Is Seidl's plan optimal for two electrons with a softened Coulomb repulsion?

On a continuous line, the unit cells from x = 0 to 6 have constant densities ρ = A 0.2, B 0.75, C 0.65, D 0.25, E 0.1, F 0.05. Pairs at distance d repel with w = 1/√(d² + 4). V is the least mean repulsion of any plan, a joint distribution of the 2 positions with density ρ.

Bounds on V are rounded outwards (lower ones down, upper ones up), and percentages come from the printed numbers. Numbers after “at least” are rounded down, and those after “within” up, as is the constant κ.

With ∫xρ = 4.45 and ∫x²ρ ≈ 12.57, the mean d² of a pair is at most 2(12.57 − 19.8/2) = 5.34, which would need a fixed centre of mass. As w is falling and convex in d², V ≥ 0.327.

The running totals of ρ are 0.2, 0.95, 1.6, 1.85, 1.95, 2. Seidl's plan puts particles where they reach t and t + 1, for t uniform in (0, 1), moving linearly through
t | positions | repulsion, at the unrounded positions
0 | 0, 2.08 | 0.347
0.2 | 1, 2.38 | 0.411
0.6 | 1.53, 3 | 0.403
0.85 | 1.87, 4 | 0.342
0.95 | 2, 5 | 0.277
1 | 2.08, 6 | 0.227
Integrating over t gives V ≤ 0.3748797. The plan would be optimal if w were convex in d, but w is concave below d ≈ 1.41. The tangent at d = 2.55 stays under w down to 0, and using it on that stretch makes w convex and gives V ≥ 0.3656198. The two differ because neighbours come within 1.39.

A plan on cell centres becomes a continuous one, with the same distances, when all particles slide together across their cells. This one gives V ≤ 0.3796:
probability | cells | d | repulsion, rounded
0.2 | AC | 2 | 0.3536
0.35 | BC | 1 | 0.4472
0.25 | BD | 2 | 0.3536
0.1 | BE | 3 | 0.2774
0.05 | BF | 4 | 0.2236
0.05 | CC | 0 | 0.5000

For a lower bound, take any plan and round each coordinate up or down at random, independently and without bias, to a mesh of spacing h. That adds a variance of h²/6 on average, so if w″ ≤ κ the repulsion rises by at most κh²/6 for each pair. Here w″ peaks at d² = 6, and κ = 0.0253 suffices. Whatever the plan, each cell's weight goes equally to its ends, giving node occupations m. So for any potential u on the nodes, the rounded plan costs at least the mesh bound, Σmu + min(repulsion − Σu), minimized over all their configurations. For h = 1, with an optimal u rounded:
x = 0, 1, 2, 3, 4, 5, 6: m = 0.1, 0.475, 0.7, 0.45, 0.175, 0.075, 0.025; u = 0.124, 0.2002, 0.2764, 0.2061, 0.1299, 0.0537, 0
Rounded down, Σmu is 0.42048 and the minimum is −0.0528, with particles at 2 and 2.

Finer meshes, with upper bounds from sliding plans across cells of side h (the best of which stands for V in gap/V), give
h | nodes | mesh bound | κh²/6, rounded up | V ≥ | V ≤ | gap/V | time
1 | 7 | 0.3676 | 0.0043 | 0.3633 | 0.3796 | 4.4% | <0.01 s
1/2 | 13 | 0.3708 | 0.0011 | 0.3697 | 0.3750 | 1.4% | <0.01 s
1/4 | 25 | 0.37205 | 0.00027 | 0.37178 | 0.37300 | 0.33% | <0.01 s
1/8 | 49 | 0.37225 | 0.00007 | 0.37218 | 0.37252 | 0.091% | 0.01 s
1/16 | 97 | 0.372330 | 0.000017 | 0.372313 | 0.372391 | 0.021% | 0.02 s
1/32 | 193 | 0.3723436 | 0.0000042 | 0.3723394 | 0.3723594 | 0.0054% | 0.06 s

In the finest mesh plan, particles can coincide, and the centre of mass has variance 0.35, against 0.46 in Seidl's. A particle's mean distance to its nearest neighbour, by its cell, is (uncertified)
cell | A | B | C | D | E | F
Seidl's plan | 1.73 | 1.70 | 1.68 | 1.80 | 2.57 | 3.46
mesh plan | 1.99 | 1.86 | 1.28 | 2.02 | 2.78 | 3.65

The best of these bounds are 0.3723394 ≤ V ≤ 0.3723594, so Seidl's plan is too high by at least 0.67%. Changing the range in w = 1/√(d² + s), and taking the better of the mesh h = 1/16 and the bounds from Seidl's plan:
s | V ≥ | V ≤ | Seidl's plan | which is
0.25 | 0.5651 | 0.5652 | 0.5652 | optimal, as the tangent at d = 0.64 leaves w unchanged at all its distances
1 | 0.5029 | 0.5030 | 0.5030 | optimal, as the tangent at d = 1.28 leaves w unchanged at all its distances
9 | 0.2816 | 0.2818 | 0.2859 | too high by at least 1.4%
36 | 0.1573 | 0.1574 | 0.1594 | too high by at least 1.2%